Handy–Bessis bounds for the potential −3/r + 0.1r⁴ (three dimensions, ℓ = 3)

A particle in three dimensions has H = ½p² + V(r), with V = −3/r + 0.1r⁴ and ħ = m = 1. Its angular momentum is ℓ = 3. Bound the lowest level of this sector, E₀.

Bounds, including derived ones, are rounded outwards (lower ones down, upper ones up). Widths come from the printed numbers.

The reduced radial function u obeys −0.5u″ + Uu = Eu, with U = 6r⁻² − 3r⁻¹ + 0.1r⁴, and vanishes at the origin like r⁴. The lowest state has no node, so μₜ = ∫rᵗ Gu dr, with G = r⁴, are the moments of a positive measure. For a test function Gh, (H − E)Gh = GR with
  R = −0.5h″ − 4r⁻¹h′ + (0.1r⁴ − 3r⁻¹ − E)h.
At E = E₀, ∫GRu dr = 0. Taking h = rᵗ gives
  0.1μₜ₊₄ − Eμₜ − 3μₜ₋₁ − 0.5t(t + 7)μₜ₋₂ = 0
With μ₀ = 1, in terms of E, μ₁, μ₋₁, μ₂ and μ₃,
  μ₄ = 10E + 30μ₋₁
  μ₅ = 30 + 10Eμ₁ + 40μ₋₁
  μ₆ = 90 + 30μ₁ + 10Eμ₂
  μ₇ = 150μ₁ + 30μ₂ + 10Eμ₃

Their Hankel matrix must be positive, also when weighted by r⁻¹. For instance,
  μ₂μ₄ − μ₃² = 10Eμ₂ + 30μ₂μ₋₁ − μ₃² ≥ 0
  μ₃μ₅ − μ₄² = −100E² + 30μ₃ − 600Eμ₋₁ + 10Eμ₁μ₃ + 40μ₃μ₋₁ − 900μ₋₁² ≥ 0
Where that fails, some h has R > 0, which the integral above forbids at E₀. At E = 2.4,
  h = r⁴ − 13r³ + 63.7r² − 139.5r + 115.4
  h′ = 4r³ − 39r² + 127.4r − 139.5
  h″ = 12r² − 78r + 127.4
  R = 0.1r⁸ − 1.3r⁷ + 6.37r⁶ − 13.95r⁵ + 9.14r⁴ + 28.2r³ − 135.88r² + 338.7r − 431.76 + 211.8r⁻¹
R is positive for r > 0, with minimum 0.082 at r ≈ 1.61. As h > 0 too, the local energy E + R/h exceeds E, and E₀ > 2.4 (Barta).
At E = 2.61,
  h = r⁶ − 15.5r⁵ + 94r⁴ − 269r³ + 312r² + 60.2r − 302.13
  h′ = 6r⁵ − 77.5r⁴ + 376r³ − 807r² + 624r + 60.2
  h″ = 30r⁴ − 310r³ + 1128r² − 1614r + 624
  R = 0.1r¹⁰ − 1.55r⁹ + 9.4r⁸ − 26.9r⁷ + 28.59r⁶ + 43.475r⁵ − 268.053r⁴ + 885.09r³ − 2075.32r² + 2941.878r − 2200.0407 + 665.59r⁻¹
R is positive for r > 0, with minimum 0.054 at r ≈ 2.70. Here h changes sign at r ≈ 3.02. Kept only where h < 0, so that hR < 0, the test function is a trial state of energy below E, so E₀ < 2.61.
The table has the best bounds found as more moments are used, each with an exactly checked h. Diagonalization guides the search for E. The interval's width is relative to the first excitation energy in this sector, E₁ − E₀ ≈ 3.05.

moments up to | matrix size | E₀ | width | seconds
r⁴ | 3 | none | — | 0.02
r⁶ | 4 | ≥ 0.4 | — | 0.03
r⁸ | 5 | [2.45, 4.4] | 0.64 | 0.04
r¹⁰ | 6 | [2.45, 2.598] | 0.049 | 0.04
r¹² | 7 | [2.565, 2.593] | 0.0092 | 0.05
r¹⁴ | 8 | [2.5683, 2.5733] | 0.0016 | 0.07
r¹⁶ | 9 | [2.57135, 2.5723] | 3.1×10⁻⁴ | 0.09
r²⁰ | 11 | [2.571703, 2.571731] | 9.2×10⁻⁶ | 0.1
r²⁴ | 13 | [2.57171787, 2.57171859] | 2.4×10⁻⁷ | 0.2

With moments up to r¹⁰: without the matrix weighted by r⁻¹, only E₀ ≥ 2.24 is found. Any positive factor may multiply both the measure and the test function, which changes the recursion. With moments up to r¹⁰, and factors scaled to the diagonalized state's size:

factor | E₀ | width
exp(−r) | [2.552, 2.66] | 0.035
exp(−3r) | [2.535, 2.64] | 0.034
exp(−7r) | [2.33, 3.7] | 0.45
exp(−0.3r²) | [2.5689, 2.587] | 0.0059
exp(−0.7r²) | [2.57137, 2.5760] | 0.0015
exp(−2r²) | [−83.5, 3.5] | 29

With the factor exp(−0.7r²),
  R = −0.5h″ + (1.4r − 4r⁻¹)h′ + (0.1r⁴ − 0.98r² + 6.3 − 3r⁻¹ − E)h
  0.1μₜ₊₄ − 0.98μₜ₊₂ + [0.7(2t + 9) − E]μₜ − 3μₜ₋₁ − 0.5t(t + 7)μₜ₋₂ = 0
At E = 2.54,
  h = r⁴ − 10r³ + 33r² − 45.4r + 52
  h′ = 4r³ − 30r² + 66r − 45.4
  h″ = 12r² − 60r + 66
  R = 0.1r⁸ − r⁷ + 2.32r⁶ + 5.26r⁵ − 17.78r⁴ − 38.108r³ + 173.52r² − 183.264r + 34.72 + 25.6r⁻¹
R is positive for r > 0, with minimum 0.081 at r ≈ 2.07. Also h > 0, so E₀ > 2.54.
At E = 2.58,
  h = r⁴ + 100r³ − 492r² + 802r − 1300
  h′ = 4r³ + 300r² − 984r + 802
  h″ = 12r² + 600r − 984
  R = 0.1r⁸ + 10r⁷ − 50.18r⁶ − 17.8r⁵ + 361.48r⁴ + 3.04r³ − 2255.84r² + 4082.24r − 2814 + 692r⁻¹
R is positive for r > 0, with minimum 0.68 at r ≈ 1.64. Here h changes sign at r ≈ 3.57, so E₀ < 2.58.

moments up to | E₀ with this factor | width | seconds
r⁴ | none | — | 0.02
r⁶ | [1.9, 2.77] | 0.29 | 0.04
r⁸ | [2.547, 2.578] | 0.010 | 0.05
r¹⁰ | [2.57137, 2.5760] | 0.0015 | 0.06
r¹² | [2.57137, 2.57184] | 1.5×10⁻⁴ | 0.07
r¹⁴ | [2.571690, 2.571741] | 1.7×10⁻⁵ | 0.08
r¹⁶ | [2.5717168, 2.571724] | 2.4×10⁻⁶ | 0.1
r²⁰ | [2.57171831, 2.57171840] | 3.0×10⁻⁸ | 0.2

E₀ is concave in the coefficient of r⁻¹ in V, with slope ⟨r⁻¹⟩. The same method gives E₀ ≥ 2.2596826 at −3.5 and E₀ ≥ 2.8796138 at −2.5. The chords to E₀ ≤ 2.57171840 at −3 put ⟨r⁻¹⟩ in [0.6157, 0.6241], and diagonalization gives 0.6199.

Perturbation theory about the Coulomb potential −12/r, whose lowest state is r⁴ exp(−3r), multiplies that state by 1 + h₁ + h₂ + …, with
  h₁ = (6075r − 275r² − 110r³ − 45r⁴ − 18r⁵)/2700
  h₂ = (312125125r² − 34071950r³ − 11468025r⁴ − 3877110r⁵ − 1263150r⁶ + 275400r⁷ + 74115r⁸ + 17280r⁹ + 2916r¹⁰)/131220000
Its partial sums, of the terms as rounded, compare with the best bounds on E₀ as follows.

order | energy term | sum | (sum − nearer bound)/(E₁ − E₀)
0 and 1 | 19/6 ≈ 3.167 | 3.167 | 0.20
2 | ≈ −1.158 | 2.009 | −0.18
3 | ≈ 2.219 | 4.228 | 0.54
4 | ≈ −23.277 | −19.049 | −7.1
5 | ≈ 516.564 | 497.515 | 160

Let E* be the lowest level for ℓ = 4. With test functions r⁵ exp(−0.7r²) h,
  R = −0.5h″ + (1.4r − 5r⁻¹)h′ + (0.1r⁴ − 0.98r² + 7.7 − 3r⁻¹ − E)h
  0.1μₜ₊₄ − 0.98μₜ₊₂ + [0.7(2t + 11) − E]μₜ − 3μₜ₋₁ − 0.5t(t + 9)μₜ₋₂ = 0
  μ₄ = −77 + 10E + 30μ₋₁ + 9.8μ₂
  μ₅ = 30 − 91μ₁ + 10Eμ₁ + 50μ₋₁ + 9.8μ₃
  μ₆ = −644.6 + 98E + 30μ₁ + 294μ₋₁ − 8.96μ₂ + 10Eμ₂
At E = 3.99,
  h = r⁴ − 10r³ + 32r² − 42.5r + 48
  h′ = 4r³ − 30r² + 64r − 42.5
  h″ = 12r² − 60r + 64
  R = 0.1r⁸ − r⁷ + 2.22r⁶ + 5.55r⁵ − 17.25r⁴ − 40.45r³ + 165.28r² − 133.175r − 46.42 + 68.5r⁻¹
R is positive for r > 0, with minimum 0.052 at r ≈ 2.19. Also h > 0, so E* > 3.99.
At E = 4.2,
  h = r² − 3r − 3.3
  h′ = 2r − 3
  h″ = 2
  R = 0.1r⁶ − 0.3r⁵ − 1.31r⁴ + 2.94r³ + 9.534r² − 17.7r − 13.55 + 24.9r⁻¹
R is positive for r > 0, with minimum 0.074 at r ≈ 1.56. Here h changes sign at r ≈ 3.86, so E* < 4.2.
Moments up to r²⁰ put E* in [4.02018853, 4.02018864], and E* − E₀ in [1.44847013, 1.44847033].